17 electrons in a two-dimensional parabolic dot

N = 17 electrons have H = Σ½(pᵢ² + rᵢ²) + ΣV(rᵢⱼ) on ℝ², in oscillator units, with V = 4/r for each of 136 pair distances r. The ratio of the oscillator length to the effective Bohr radius is thus 4. E is the ground-state energy.

Bounds are rounded outwards (lower ones down, upper ones up), and the constants in the tangent bound in the safe direction. Gaps come from the printed numbers.

Filling shells gives 2 × 1 + 4 × 2 + 6 × 3 + 5 × 4 = 48 for V = 0, of which 47 is internal. Keeping fractions x of the internal kinetic energy and y of the trap leaves 47√(xy).

Tangent: convexity in r² gives 1/r ≥ 3/(2 × 4.25) − r²/(2 × 4.25³). Over 136 pairs that uses 17 × 4/4.25³ ≤ 0.88582 of the trap, so E ≥ 1 + 47√0.11418 + 816/4.25, at least 208.88.

Pairs: give them 0.8 of the kinetic energy and 0.98 of the trap, as 1.6p²/17 + 0.98r²/34 + 4/r each. Its levels are certified to be at least 1.5500 if even and 1.5557 if odd, and the Young diagram [2⁸,1] allows the most even pairs, (136 − 56)/2 = 40. So E ≥ 1 + 47√(0.2 × 0.02) + 40 × 1.5500 + 96 × 1.5557 ≥ 215.31. Giving them everything, as Hall and Post do, yields 215.41, which is better.

Onsager: centre a countercharge 17 on the centre of mass, ρ = 0, with surface density ∝ √(5.6² − ρ²). In the plane its potential is at least 12.75π(1 − ρ²/62.72)/5.6, and its self-energy is 86.7π/5.6. Spreading each electron on a sphere of radius 5.6/√51 costs at most √51/5.6. As field energy is positive, ΣV + 0.9123384 × ½Σρᵢ² ≥ 4 × (72.95788 − 21.67934) up to rounding, so E ≥ 1 + 47√0.0876616 + 205.11416, at least 220.02.

From above, average the C(8, 5) determinants of least quanta at internal frequency Ω. By relative quanta q, with 1/r in units of √(πΩ/2):
q | pairs | ⟨1/r⟩ | product
0 | 259/16 | 1 | 16.188
1 | 12021/224 | 1/2 | 26.833
2 | 3543/224 | 1/2 | 7.908
3 | 3777/112 | 3/8 | 12.646
4 | 95/14 | 3/8 | 2.545
5 | 2025/224 | 5/16 | 2.825
6 | 25/32 | 5/16 | 0.244
The sum is 69.189, so the energy is 1 + 23.5(Ω + 1/Ω) + 346.862√Ω, and Ω = 0.25 gives E ≤ 274.31.

Relative to the shift 274.31 − 48, the gaps are 29% for the tangent, 26% for pairs and 24% for Onsager, so 220.02 ≤ E ≤ 274.31.

For other N:
N | free | tangent point | tangent bound | radius | Onsager | Ω | upper
8 | 16 | 3.35 | 56.93 | 4.5 | 52.81 | 0.3 | 73.93
16 | 44 | 4.15 | 188.39 | 5.5 | 196.74 | 0.26 | 247.18
18 | 52 | 4.3 | 230.15 | 5.7 | 244.38 | 0.25 | 302.53
34 | 134 | 5.3 | 675.20 | 7 | 772.74 | 0.22 | 898.62